A vacancy with 12 nuclei, in a field

An electron spin 1/2 has H = 200 Sᶻ + Σ A S·I (model values, MHz) with 3 × ¹¹B (I = 3/2, A = 50), 3 × ¹⁴N (I = 1, A = 12), 3 × ¹¹B (I = 3/2, A = −2) and 3 × ¹¹B (I = 3/2, A = −10). Bound the lowest energy E at M = Sᶻ + Σ Iᶻ = −10, 0 and 5.

Bounds are rounded outwards (lower ones down, upper ones up), and the pieces' minima and the coefficients in Hψ/ψ are rounded down. Gains and percentages come from the printed bounds.

A star of bonds has no sign problem, so by Perron–Frobenius each group's total spin K is maximal in the lowest state, K = (9/2, 3, 9/2, 9/2). Give each a piece A S·K + βSᶻ − μm, with m = Sᶻ + Kᶻ. These sum to H − μM if Σβ = 200 + 3μ, and then E ≥ μM + the sum of their minima. Their lower Breit–Rabi levels are −A/4 − μm − ½√(A²(K+½)² + 2Aβm + β²), or AK/2 ± β/2 − μm in the stretched states m = ±(K+½). With μ = 0, β = (160, 40, 0, 0) gives E ≥ −207.500 − 40.961 − 4.500 − 22.500 = −275.461 at every M.

Barta's bound is E ≥ min Hψ/ψ for any ψ > 0, with the off-diagonal elements made negative. View a group as 2K qubits with n up, and take ψ = Π zⁿ. To the diagonal energy, flip-flops add −Σ|A|z(2K − n)/2 with the electron up, and −Σ|A|n/(2z) with it down.

M = −10. The basis state Sᶻ = −1/2, Kᶻ = (5/2, −3, −9/2, −9/2) gives E ≤ −(200 + 50×5/2 − 12×3 + 2×9/2 + 10×9/2)/2 = −171.5. With μ = −12.5 the minima are:
  A = 50, β = 171, at m = 1: −12.5 + 12.5 − ½√(250² + 17100 + 171²) ≥ −164.956
  A = 12, β = 57, at m = −7/2 (stretched): 18 − 28.5 − 43.75 ≥ −54.250
  A = −2, β = −21, at m = −4: 0.5 − 50 − ½√(10² − 336 + 21²) ≥ −56.659
  A = −10, β = −44.5, at m = −5 (stretched): −22.5 + 22.25 − 62.5 ≥ −62.750
So E ≥ −164.956 − 54.250 − 56.659 − 62.750 + 125 = −213.615. With z = (1.2, 0.15, 0.022, 0.099), Hψ/ψ is at least:
  electron up, Σn = 6: −283.553 + 55n₁ + 6.9n₂ − 0.978n₃ − 4.505n₄, least at (0, 0, 0, 6): −310.583
  electron down, Σn = 7: 3.5 − 45.834n₁ − 46n₂ − 44.455n₃ − 45.506n₄, least at (1, 6, 0, 0): −318.334
So E ≥ −318.334 by Barta. Diagonalizing 203 states certifies [−211.576, −211.575], with ⟨Kᶻ⟩ ≈ (2.11, −2.80, −4.50, −4.43).

M = 0. The basis state Sᶻ = −1/2, Kᶻ = (9/2, 3, −5/2, −9/2) gives E ≤ −(200 + 50×9/2 + 12×3 + 2×5/2 + 10×9/2)/2 = −255.5. With μ = 0.55 the minima are:
  A = 50, β = 148, at m = 4: −12.5 − 2.2 − ½√(250² + 59200 + 148²) ≥ −204.176
  A = 12, β = 37.65, at m = 5/2: −3 − 1.375 − ½√(42² + 2259 + 37.65²) ≥ −41.255
  A = −2, β = 10, at m = −3: 0.5 + 1.65 − ½√(10² + 120 + 10²) ≥ −6.795
  A = −10, β = 6, at m = −4: 2.5 + 2.2 − ½√(50² + 480 + 6²) ≥ −22.760
So E ≥ −204.176 − 41.255 − 6.795 − 22.760 = −274.986. With z = (1.45, 1.45, 1.45, 1.07), Hψ/ψ is at least:
  electron up, Σn = 16: −443.15 + 61.25n₁ + 14.7n₂ + 0.45n₃ + 0.35n₄, least at (0, 0, 7, 9): −436.85
  electron down, Σn = 17: 3.5 − 42.242n₁ − 10.138n₂ + 0.31n₃ + 0.327n₄, least at (9, 6, 2, 0): −436.886
So E ≥ −436.886 by Barta. Diagonalizing 994 states certifies [−267.6117, −267.6116], with ⟨Kᶻ⟩ ≈ (4.46, 2.99, −2.50, −4.47).

M = 5. The basis state Sᶻ = −1/2, Kᶻ = (9/2, 3, 5/2, −9/2) gives E ≤ −(200 + 50×9/2 + 12×3 − 2×5/2 + 10×9/2)/2 = −250.5. With μ = 1 the minima are:
  A = 50, β = 132, at m = 4: −12.5 − 4 − ½√(250² + 52800 + 132²) ≥ −198.657
  A = 12, β = 35, at m = 5/2: −3 − 2.5 − ½√(42² + 2100 + 35²) ≥ −41.169
  A = −2, β = 24, at m = 1: 0.5 − 1 − ½√(10² − 96 + 24²) ≥ −12.542
  A = −10, β = 12, at m = −4: 2.5 + 4 − ½√(50² + 960 + 12²) ≥ −23.517
So E ≥ −198.657 − 41.169 − 12.542 − 23.517 + 5 = −270.885. With z = (1.5, 2.1, 20, 1.2), Hψ/ψ is at least:
  electron up, Σn = 21: −650.6 + 62.5n₁ + 18.6n₂ + 19n₃ + n₄, least at (0, 6, 6, 9): −416
  electron down, Σn = 22: 3.5 − 41.667n₁ − 8.858n₂ + 0.95n₃ + 0.833n₄, least at (9, 6, 0, 7): −418.82
So E ≥ −418.82 by Barta. Diagonalizing 686 states certifies [−262.8707, −262.8706], with ⟨Kᶻ⟩ ≈ (4.45, 2.99, 2.50, −4.47).

Each bound's distance from the upper end of E's enclosure, relative to that end's gain below the basis state. The last two bounds optimize a log ψ that is quadratic in the n's:
M | gain | pieces | Barta | quadratic, lower | quadratic, upper
−10 | 40.075 | 5.1% | 266% | −211.71 (0.34%) | −211.571 (<0.01%)
0 | 12.1116 | 61% | 1398% | −274.48 (57%) | −267.6035 (0.067%)
5 | 12.3706 | 65% | 1261% | −269.81 (56%) | −262.8620 (0.070%)